From DQG towards DQG+T1+T2, one inequality at a time: HMgPH₂, (6e, 7o)

The model geometry is Cs, with these bond lengths in Å: Mg–P 2.47; Mg–H1 1.72; P–H2, P–H3 1.41. Angles: P–Mg–H1 180°, H2–P–Mg 93°, H2–P–H3 94°. H is the Coulomb Hamiltonian of 6 electrons in the 7 natural orbitals of a ¹A′ CASSCF/cc-pVDZ solution, with 12 inner orbitals (9 a′, 3 a″) kept full. This finite model is defined by its integrals in double precision, and its lower bounds say nothing about the continuum.

Orbitals (Cs labels; main atomic weights; outer means beyond the valence shells):
1 (a′): σ(Mg–P); P 3p 61%, H2/H3 1s 13%
2 (a′): σ(Mg–P, Mg–H1); P 3p 59%, P 3s 15%
3 (a′): σ(Mg–H1); H1 1s 63%, P 3p 18%
4 (a′): σ*(Mg–P, Mg–H1); Mg 3s 44%, H1 1s 21%, non-valence 13%
5 (a′): σ*(Mg–H1); Mg 3p 43%, P 3p 10%, non-valence 29%
6 (a′), 7 (a″): outer

The determinant Φ with occupations |2220000⟩ lies at −542.0796 hartree. E is H's lowest singlet eigenvalue, in millihartree (mEh) from there, and −E will be called the correlation energy. Starting from the DQG lower bound, how much does each short violated inequality of type T1 or T2 buy?

Energy bounds are rounded outwards (lower ones down, upper ones up). The gaps and percentages that follow come from the printed numbers.

⟨H⟩ is linear in the one- and two-electron density matrices (the moments), so its minimum under conditions that every state obeys is a lower bound, here certified in interval arithmetic. The minimizing moments are called the optimum. With annihilators a, occupations n = a†a and their total N, ⟨B†B⟩ ≥ 0 for any linear combination B of monomials aa (D), a†a† (Q) or a†a (G). For aaa (T1) or a†aa (T2), the three-electron terms cancel in ⟨B†B + BB†⟩ ≥ 0. The moments are spin-invariant, and obey the sum rules ⟨X(N − 6)⟩ = ⟨XS_z⟩ = 0 for X = 1 or a†a.

Full CI (280 ¹A′ functions) gives a state Ψ with the leading weights |2220000⟩ 0.960, |2202000⟩ 0.0078, |2111100⟩ 0.0050, |2201100⟩ 0.0029, |1120110⟩ 0.0025, |2020020⟩ 0.0025 and occupations 1.988, 1.970, 1.962, 0.036, 0.023, 0.016, 0.006. Ψ proves E ≤ −46.4260 and is numerically exact, so a lower bound's gap to that is its own slack. DQG gives E ≥ −47.402, a gap of 2.1% of the correlation energy, and DQG+T1+T2 gives E ≥ −46.4321 (0.013%, in 3.8 s). Each step below finds a few monomials that expose a violation in the last optimum, imposes the condition on all their combinations (a small block of its matrix), and minimizes again. Progress is given as a share of the way from DQG to DQG+T1+T2. Moments are uncertified, and those of the DQG optimum include the occupations 1.986, 1.969, 1.961, 0.038, 0.023, 0.017, 0.007.

Step 1. The optimum violates T1 on orbitals 1 [σ(Mg–P)], 2 [σ(Mg–P, Mg–H1)], 3 [σ(Mg–H1)] and 6 [outer]. Take B₁ = a₆↑a₂↑a₁↑ and B₂ = a₆↑a₃↑a₂↑ (braces are anticommutators).
rounded mean of | Ψ | DQG
{B₁†, B₁} = n₁↑n₂↑n₆↑ + (1−n₁↑)(1−n₂↑)(1−n₆↑) = 1 − n₁↑ − n₂↑ − n₆↑ + n₁↑n₂↑ + n₁↑n₆↑ + n₂↑n₆↑ | 0.0007 | 0.0007
{B₂†, B₂} = n₂↑n₃↑n₆↑ + (1−n₂↑)(1−n₃↑)(1−n₆↑) | 0.0018 | 0.0004
{B₁†, B₂} = −[n₂↑n₆↑ − (1−n₂↑)(1−n₆↑)]a†₁↑a₃↑ = (1 − n₂↑ − n₆↑)a†₁↑a₃↑ | −0.0004 | −0.0010
In the last column the cross term's size exceeds the Cauchy–Schwarz limit √(0.0007×0.0004) = 0.0005. For B = B₁ + B₂, ⟨B†B + BB†⟩ = 0.0007 + 0.0004 − 2×0.0010 = −0.0009, against 0.0017 in Ψ. Then E ≥ −47.401, up by 0.001, and 0.1% of the way.

Step 2. The optimum violates T2 on orbitals 4 [σ*(Mg–P, Mg–H1)], 5 [σ*(Mg–H1)] and 7 [outer]. Take B₁ = a†₄↓a₇↑a₄↑, B₂ = a†₅↓a₇↑a₄↑ and B₃ = a†₇↓a₅↑a₄↑.
rounded mean of | Ψ | after step 1
{B₁†, B₁} = n₄↑(1−n₄↓)n₇↑ + (1−n₄↑)n₄↓(1−n₇↑) = n₄↓ − n₄↑n₄↓ + n₄↑n₇↑ − n₄↓n₇↑ | 0.00685 | 0.00601
{B₂†, B₂} = n₄↑(1−n₅↓)n₇↑ + (1−n₄↑)n₅↓(1−n₇↑) | 0.00585 | 0.00500
{B₃†, B₃} = n₄↑n₅↑(1−n₇↓) + (1−n₄↑)(1−n₅↑)n₇↓ | 0.00331 | 0.00239
{B₁†, B₂} = −[n₄↑n₇↑ − (1−n₄↑)(1−n₇↑)]a†₅↓a₄↓ = (1 − n₄↑ − n₇↑)a†₅↓a₄↓ | 0.00229 | 0.00141
{B₁†, B₃} = [n₄↑ + (1−n₄↑)]a†₇↑a†₇↓a₅↑a₄↓ = a†₇↑a†₇↓a₅↑a₄↓ | 0.00301 | 0.00308
{B₂†, B₃} = −[n₄↑ + (1−n₄↑)]a†₇↑a†₇↓a₅↓a₅↑ = −a†₇↑a†₇↓a₅↓a₅↑ | −0.00188 | −0.00201
For B = B₁ − B₂ − 2B₃, the last column gives ⟨B†B + BB†⟩ = 0.00601 + 0.00500 + 4×0.00239 − 2×0.00141 − 4×0.00308 − 4×0.00201 = −0.00261, against 0.00180 in Ψ. Then E ≥ −47.399, up by 0.002, and 0.3% of the way.

Step 3. The optimum violates T1 on orbitals 1 [σ(Mg–P)], 2 [σ(Mg–P, Mg–H1)], 3 [σ(Mg–H1)], 4 [σ*(Mg–P, Mg–H1)] and 6 [outer]. Take B₁ = a₄↑a₃↑a₁↑, B₂ = a₆↑a₃↑a₂↑ and B₃ = a₆↑a₂↑a₁↑.
rounded mean of | Ψ | after step 2
{B₁†, B₁} = n₁↑n₃↑n₄↑ + (1−n₁↑)(1−n₃↑)(1−n₄↑) = 1 − n₁↑ − n₃↑ − n₄↑ + n₁↑n₃↑ + n₁↑n₄↑ + n₃↑n₄↑ | 0.00527 | 0.00600
{B₂†, B₂} = n₂↑n₃↑n₆↑ + (1−n₂↑)(1−n₃↑)(1−n₆↑) | 0.00178 | 0.00103
{B₃†, B₃} = n₁↑n₂↑n₆↑ + (1−n₁↑)(1−n₂↑)(1−n₆↑) | 0.00074 | 0.00067
{B₁†, B₂} = [n₃↑ + (1−n₃↑)]a†₁↑a†₄↑a₆↑a₂↑ = a†₁↑a†₄↑a₆↑a₂↑ | −0.00198 | −0.00231
{B₁†, B₃} = [n₁↑ + (1−n₁↑)]a†₃↑a†₄↑a₆↑a₂↑ = a†₃↑a†₄↑a₆↑a₂↑ | 0.00056 | 0.00064
{B₂†, B₃} = −[n₂↑n₆↑ − (1−n₂↑)(1−n₆↑)]a†₃↑a₁↑ = (1 − n₂↑ − n₆↑)a†₃↑a₁↑ | −0.00039 | −0.00083
For B = B₁ + 3B₂ + 2B₃, the last column gives ⟨B†B + BB†⟩ = 0.00600 + 9×0.00103 + 4×0.00067 − 6×0.00231 + 4×0.00064 − 12×0.00083 = −0.00331, against 0.00993 in Ψ. Then E ≥ −47.397, up by 0.002, and 0.5% of the way.

Step 4. The optimum violates T2 on orbitals 1 [σ(Mg–P)], 4 [σ*(Mg–P, Mg–H1)], 5 [σ*(Mg–H1)] and 6 [outer]. Take B₁ = a†₆↓a₅↑a₁↑, B₂ = a†₅↓a₅↑a₁↑, B₃ = a†₄↓a₄↑a₁↑ and B₄ = a†₆↓a₆↑a₁↑.
rounded mean of | Ψ | after step 3
{B₁†, B₁} = n₁↑n₅↑(1−n₆↓) + (1−n₁↑)(1−n₅↑)n₆↓ = n₆↓ + n₁↑n₅↑ − n₁↑n₆↓ − n₅↑n₆↓ | 0.00983 | 0.00817
{B₂†, B₂} = n₁↑n₅↑(1−n₅↓) + (1−n₁↑)(1−n₅↑)n₅↓ | 0.00587 | 0.00528
{B₃†, B₃} = n₁↑n₄↑(1−n₄↓) + (1−n₁↑)(1−n₄↑)n₄↓ | 0.00605 | 0.00494
{B₄†, B₄} = n₁↑n₆↑(1−n₆↓) + (1−n₁↑)(1−n₆↑)n₆↓ | 0.00131 | 0.00113
{B₁†, B₂} = −[n₁↑n₅↑ − (1−n₁↑)(1−n₅↑)]a†₅↓a₆↓ = (1 − n₁↑ − n₅↑)a†₅↓a₆↓ | −0.00016 | −0.00030
{B₁†, B₃} = [n₁↑ + (1−n₁↑)]a†₄↓a†₅↑a₆↓a₄↑ = a†₄↓a†₅↑a₆↓a₄↑ | −0.00081 | −0.00111
{B₁†, B₄} = [n₁↑(1−n₆↓) − (1−n₁↑)n₆↓]a†₅↑a₆↑ = (n₁↑ − n₆↓)a†₅↑a₆↑ | 0.00136 | 0.00180
{B₂†, B₃} = [n₁↑ + (1−n₁↑)]a†₄↓a†₅↑a₅↓a₄↑ = a†₄↓a†₅↑a₅↓a₄↑ | −0.00527 | −0.00469
{B₂†, B₄} = [n₁↑ + (1−n₁↑)]a†₅↑a†₆↓a₆↑a₅↓ = a†₅↑a†₆↓a₆↑a₅↓ | 0.00044 | 0.00052
{B₃†, B₄} = [n₁↑ + (1−n₁↑)]a†₄↑a†₆↓a₆↑a₄↓ = a†₄↑a†₆↓a₆↑a₄↓ | 0.00031 | 0.00065
For B = B₁ + 2B₂ + 2B₃ − 2B₄, the last column gives ⟨B†B + BB†⟩ = 0.00817 + 4×0.00528 + 4×0.00494 + 4×0.00113 − 4×0.00030 − 4×0.00111 − 4×0.00180 − 8×0.00469 − 8×0.00052 − 8×0.00065 = −0.00615, against 0.00527 in Ψ. Then E ≥ −47.387, up by 0.010, and 1.5% of the way.

Step 5. The optimum violates T1 on orbitals 1 [σ(Mg–P)], 2 [σ(Mg–P, Mg–H1)], 3 [σ(Mg–H1)], 5 [σ*(Mg–H1)] and 6 [outer]. Take B₁ = a₆↑a₃↑a₁↑, B₂ = a₆↑a₃↑a₂↑ and B₃ = a₅↑a₃↑a₂↑.
rounded mean of | Ψ | after step 4
{B₁†, B₁} = n₁↑n₃↑n₆↑ + (1−n₁↑)(1−n₃↑)(1−n₆↑) = 1 − n₁↑ − n₃↑ − n₆↑ + n₁↑n₃↑ + n₁↑n₆↑ + n₃↑n₆↑ | 0.00363 | 0.00385
{B₂†, B₂} = n₂↑n₃↑n₆↑ + (1−n₂↑)(1−n₃↑)(1−n₆↑) | 0.00178 | 0.00144
{B₃†, B₃} = n₂↑n₃↑n₅↑ + (1−n₂↑)(1−n₃↑)(1−n₅↑) | 0.00148 | 0.00134
{B₁†, B₂} = [n₃↑n₆↑ − (1−n₃↑)(1−n₆↑)]a†₁↑a₂↑ = −(1 − n₃↑ − n₆↑)a†₁↑a₂↑ | −0.00127 | −0.00164
{B₁†, B₃} = [n₃↑ + (1−n₃↑)]a†₁↑a†₆↑a₅↑a₂↑ = a†₁↑a†₆↑a₅↑a₂↑ | 0.00180 | 0.00214
{B₂†, B₃} = [n₂↑n₃↑ − (1−n₂↑)(1−n₃↑)]a†₆↑a₅↑ = −(1 − n₂↑ − n₃↑)a†₆↑a₅↑ | −0.00081 | −0.00019
For B = B₁ + B₂ − B₃, the last column gives ⟨B†B + BB†⟩ = 0.00385 + 0.00144 + 0.00134 − 2×0.00164 − 2×0.00214 + 2×0.00019 = −0.00055, against 0.00237 in Ψ. Then E ≥ −47.387, with no visible gain.

Step 6. The optimum violates T2 on orbitals 5 [σ*(Mg–H1)] and 7 [outer]. For B = a†₇↓a₇↑a₅↓, {B†, B} = n₅↓n₇↑(1−n₇↓) + (1−n₅↓)(1−n₇↑)n₇↓ = n₇↓ + n₅↓n₇↑ − n₅↓n₇↓ − n₇↑n₇↓ has the rounded mean 0.00000 in Ψ, but −0.00005 in that optimum. Then E ≥ −47.386, up by 0.001, and 1.6% of the way.

Step 7. The optimum violates T2 on orbitals 4 [σ*(Mg–P, Mg–H1)], 5 [σ*(Mg–H1)] and 6, 7 [outer]. Take B₁ = a†₄↓a₇↑a₄↑, B₂ = a†₇↓a₆↑a₄↑, B₃ = a†₅↓a₇↑a₄↑ and B₄ = a†₇↓a₅↑a₄↑.
rounded mean of | Ψ | after step 6
{B₁†, B₁} = n₄↑(1−n₄↓)n₇↑ + (1−n₄↑)n₄↓(1−n₇↑) = n₄↓ − n₄↑n₄↓ + n₄↑n₇↑ − n₄↓n₇↑ | 0.00685 | 0.00603
{B₂†, B₂} = n₄↑n₆↑(1−n₇↓) + (1−n₄↑)(1−n₆↑)n₇↓ | 0.00410 | 0.00542
{B₃†, B₃} = n₄↑(1−n₅↓)n₇↑ + (1−n₄↑)n₅↓(1−n₇↑) | 0.00585 | 0.00525
{B₄†, B₄} = n₄↑n₅↑(1−n₇↓) + (1−n₄↑)(1−n₅↑)n₇↓ | 0.00331 | 0.00335
{B₁†, B₂} = [n₄↑ + (1−n₄↑)]a†₇↑a†₇↓a₆↑a₄↓ = a†₇↑a†₇↓a₆↑a₄↓ | 0.00041 | 0.00041
{B₁†, B₃} = −[n₄↑n₇↑ − (1−n₄↑)(1−n₇↑)]a†₅↓a₄↓ = (1 − n₄↑ − n₇↑)a†₅↓a₄↓ | 0.00229 | 0.00177
{B₁†, B₄} = [n₄↑ + (1−n₄↑)]a†₇↑a†₇↓a₅↑a₄↓ = a†₇↑a†₇↓a₅↑a₄↓ | 0.00301 | 0.00307
{B₂†, B₃} = [n₄↑ + (1−n₄↑)]a†₅↓a†₆↑a₇↓a₇↑ = a†₅↓a†₆↑a₇↓a₇↑ | −0.00026 | −0.00033
{B₂†, B₄} = [n₄↑(1−n₇↓) − (1−n₄↑)n₇↓]a†₆↑a₅↑ = (n₄↑ − n₇↓)a†₆↑a₅↑ | −0.00016 | −0.00103
{B₃†, B₄} = −[n₄↑ + (1−n₄↑)]a†₇↑a†₇↓a₅↓a₅↑ = −a†₇↑a†₇↓a₅↓a₅↑ | −0.00188 | −0.00200
For B = 2B₁ − B₂ − 2B₃ − 3B₄, the last column gives ⟨B†B + BB†⟩ = 4×0.00603 + 0.00542 + 4×0.00525 + 9×0.00335 − 4×0.00041 − 8×0.00177 − 12×0.00307 − 4×0.00033 − 6×0.00103 − 12×0.00200 = −0.00345, against 0.00405 in Ψ. Then E ≥ −47.384, up by 0.002, and 1.9% of the way.

Step 8. The optimum violates T1 on orbitals 1 [σ(Mg–P)], 2 [σ(Mg–P, Mg–H1)], 3 [σ(Mg–H1)], 4 [σ*(Mg–P, Mg–H1)] and 6 [outer]. Take B₁ = a₄↑a₃↑a₁↑, B₂ = a₆↑a₃↑a₁↑, B₃ = a₆↑a₃↑a₂↑ and B₄ = a₄↑a₃↑a₂↑.
rounded mean of | Ψ | after step 7
{B₁†, B₁} = n₁↑n₃↑n₄↑ + (1−n₁↑)(1−n₃↑)(1−n₄↑) = 1 − n₁↑ − n₃↑ − n₄↑ + n₁↑n₃↑ + n₁↑n₄↑ + n₃↑n₄↑ | 0.00527 | 0.00562
{B₂†, B₂} = n₁↑n₃↑n₆↑ + (1−n₁↑)(1−n₃↑)(1−n₆↑) | 0.00363 | 0.00383
{B₃†, B₃} = n₂↑n₃↑n₆↑ + (1−n₂↑)(1−n₃↑)(1−n₆↑) | 0.00178 | 0.00149
{B₄†, B₄} = n₂↑n₃↑n₄↑ + (1−n₂↑)(1−n₃↑)(1−n₄↑) | 0.00100 | 0.00062
{B₁†, B₂} = [n₁↑n₃↑ − (1−n₁↑)(1−n₃↑)]a†₄↑a₆↑ = −(1 − n₁↑ − n₃↑)a†₄↑a₆↑ | 0.00094 | 0.00126
{B₁†, B₃} = [n₃↑ + (1−n₃↑)]a†₁↑a†₄↑a₆↑a₂↑ = a†₁↑a†₄↑a₆↑a₂↑ | −0.00198 | −0.00230
{B₁†, B₄} = [n₃↑n₄↑ − (1−n₃↑)(1−n₄↑)]a†₁↑a₂↑ = −(1 − n₃↑ − n₄↑)a†₁↑a₂↑ | 0.00085 | 0.00125
{B₂†, B₃} = [n₃↑n₆↑ − (1−n₃↑)(1−n₆↑)]a†₁↑a₂↑ = −(1 − n₃↑ − n₆↑)a†₁↑a₂↑ | −0.00127 | −0.00159
{B₂†, B₄} = [n₃↑ + (1−n₃↑)]a†₁↑a†₆↑a₄↑a₂↑ = a†₁↑a†₆↑a₄↑a₂↑ | 0.00134 | 0.00116
{B₃†, B₄} = [n₂↑n₃↑ − (1−n₂↑)(1−n₃↑)]a†₆↑a₄↑ = −(1 − n₂↑ − n₃↑)a†₆↑a₄↑ | −0.00055 | −0.00031
For B = B₁ + B₂ + 2B₃ − 2B₄, the last column gives ⟨B†B + BB†⟩ = 0.00562 + 0.00383 + 4×0.00149 + 4×0.00062 + 2×0.00126 − 4×0.00230 − 4×0.00125 − 4×0.00159 − 4×0.00116 + 8×0.00031 = −0.00231, against 0.00454 in Ψ. Then E ≥ −47.383, up by 0.001, and 2.0% of the way.

Some later steps, taken in the same way:
step | type | the block's lowest eigenvalue | E ≥ | of the way | gap over −E
10 | T1 | −0.000062 | −47.382 | 2.1% | 2.1%
15 | T1 | −0.00011 | −47.368 | 3.5% | 2.0%
20 | T2 | −0.000012 | −47.366 | 3.7% | 2.0%
28 | T1 | −0.000005 | −47.365 | 3.8% | 2.0%

At step 10, withdrawing the block of step 1, 2, 3, 4, 5, 6, 7 or 8 would cost under 0.001, under 0.001, under 0.001, 0.009, under 0.001, 0.001, 0.003 or 0.001 mEh. After step 28 the search finds nothing more to add. After step 28, the whole matrices still have an eigenvalue of −0.0018 in T1 and −0.0027 in T2.